A one-dimensional mixture of one Bose gas and two Fermi gases with contact repulsion

Spinless particles fill an infinite line, with ħ = 1, total density 1 and pair potentials λc δ(x − x′). We bound the ground-state energy per particle, E, at λ = 0.05, 0.2, 1 and 2.

Species | Density | Mass | c with A | c with B | c with C
A (boson) | 0.5 | 1 | 3 | 2 | 1
B (fermion) | 0.2 | 1 | 2 | – | 3
C (fermion) | 0.3 | 1 | 1 | 3 | –

Bounds on E and e(γ) are rounded outwards (lower ones down, upper ones up). Gaps come from the printed numbers.

A Lieb–Liniger gas of density n, inverse mass μ and coupling g has the energy density μn³e(γ)/2, with γ = g/(μn). Here e rises from γ at weak coupling to π²/3, and is enclosed from its integral equation, at the unrounded γ. The lowest state of any symmetry is bosonic, so this is a lower bound for any set of species that share μ and g. Split H into such pieces, where the μ's of those that hold a species add to at most its 1/mass, and the g's of those that hold a pair to at most its λc. The pieces' energies add to a lower bound. Like fermions never meet, so their coupling counts as ∞.

λ | Piece | n | μ | g | γ | e(γ) ≥ | Energy
0.05 | ABC | 1 | 0.06 | 0.05 | 0.833 | 0.5547 | 0.01664
0.05 | AB | 0.7 | 0.11 | 0.05 | 0.649 | 0.4542 | 0.00857
0.05 | BC | 0.5 | 0.04 | 0.1 | 5.00 | 1.768 | 0.00442
0.05 | A | 0.5 | 0.83 | 0.05 | 0.120 | 0.1036 | 0.00537
0.05 | B | 0.2 | 0.79 | ∞ | ∞ | 3.289 | 0.01039
0.05 | C | 0.3 | 0.9 | ∞ | ∞ | 3.289 | 0.03996
So E ≥ 0.0853.
0.2 | ABC | 1 | 0.22 | 0.2 | 0.909 | 0.5938 | 0.0653
0.2 | AB | 0.7 | 0.33 | 0.2 | 0.866 | 0.5716 | 0.0323
0.2 | BC | 0.5 | 0.16 | 0.4 | 5.00 | 1.768 | 0.0177
0.2 | A | 0.5 | 0.45 | 0.2 | 0.889 | 0.5835 | 0.0164
0.2 | B | 0.2 | 0.29 | ∞ | ∞ | 3.289 | 0.0038
0.2 | C | 0.3 | 0.62 | ∞ | ∞ | 3.289 | 0.0275
So E ≥ 0.163.
1 | ABC | 1 | 0.44 | 1 | 2.27 | 1.141 | 0.2510
1 | AB | 0.7 | 0.29 | 1 | 4.93 | 1.756 | 0.0873
1 | BC | 0.5 | 0.27 | 2 | 14.8 | 2.564 | 0.0433
1 | A | 0.5 | 0.27 | 1 | 7.41 | 2.086 | 0.0352
1 | C | 0.3 | 0.29 | ∞ | ∞ | 3.289 | 0.0129
So E ≥ 0.429.
2 | ABC | 1 | 0.57 | 2 | 3.51 | 1.477 | 0.4209
2 | AB | 0.7 | 0.27 | 2 | 10.6 | 2.350 | 0.1088
2 | BC | 0.5 | 0.158 | 4 | 50.6 | 3.045 | 0.0301
2 | A | 0.5 | 0.16 | 2 | 25.0 | 2.823 | 0.0282
2 | B | 0.2 | 0.002 | ∞ | ∞ | 3.289 | 0.00003
2 | C | 0.3 | 0.272 | ∞ | ∞ | 3.289 | 0.0121
So E ≥ 0.600.

From above, a group of species shares one Lieb–Liniger wavefunction, with μ averaged over its particles and g over its pairs. Groups that overlap are independent, and add the mean field λc n n′ for each two of their species. Separate domains divide the line; n is then the density inside one, and its energy is weighted by its share.

λ | Group | Domain (share) | n | μ | g | γ | e(γ) ≤ | Energy
0.05 | A | 1 (1) | 0.5 | 1 | 0.15 | 0.300 | 0.2361 | 0.01476
0.05 | B | 1 (1) | 0.2 | 1 | ∞ | ∞ | 3.290 | 0.01316
0.05 | C | 1 (1) | 0.3 | 1 | ∞ | ∞ | 3.290 | 0.04442
Mean field adds 0.02650, so E ≤ 0.0989.
0.2 | A | 1 (1) | 0.5 | 1 | 0.6 | 1.20 | 0.7334 | 0.0458
0.2 | B | 1 (1) | 0.2 | 1 | ∞ | ∞ | 3.290 | 0.0132
0.2 | C | 1 (1) | 0.3 | 1 | ∞ | ∞ | 3.290 | 0.0444
Mean field adds 0.1060, so E ≤ 0.210.
1 | A | 1 (0.7) | 5/7 | 1 | 3 | 4.20 | 1.625 | 0.2073
1 | C | 1 (0.7) | 3/7 | 1 | ∞ | ∞ | 3.290 | 0.0906
1 | B | 2 (0.3) | 2/3 | 1 | ∞ | ∞ | 3.290 | 0.1462
Mean field adds 0.2143, so E ≤ 0.659.
2 | A | 1 (0.73) | 50/73 | 1 | 6 | 8.76 | 2.215 | 0.2598
2 | C | 1 (0.73) | 30/73 | 1 | ∞ | ∞ | 3.290 | 0.0833
2 | B | 2 (0.27) | 20/27 | 1 | ∞ | ∞ | 3.290 | 0.1805
Mean field adds 0.4110, so E ≤ 0.935.

Method | λ = 0.05 | λ = 0.2 | λ = 1 | λ = 2
E ≥, pieces of one species (0.02 s per λ) | 0.0723 | 0.103 | 0.177 | 0.209
E ≥, pieces of up to two species (0.05 s) | 0.0824 | 0.156 | 0.393 | 0.520
E ≥, pieces of up to three species (0.06 s) | 0.0853 | 0.163 | 0.429 | 0.600
E ≤, all independent | 0.0989 | 0.210 | 0.708 | 1.270
E ≤, one group | 1.6450 | 1.645 | 1.645 | 1.645
E ≤, all apart | 0.3982 | 0.602 | 1.031 | 1.240
E ≤, best grouping | 0.0989 | 0.210 | 0.659 | 0.935
best gap/upper bound | 14% | 22% | 35% | 36%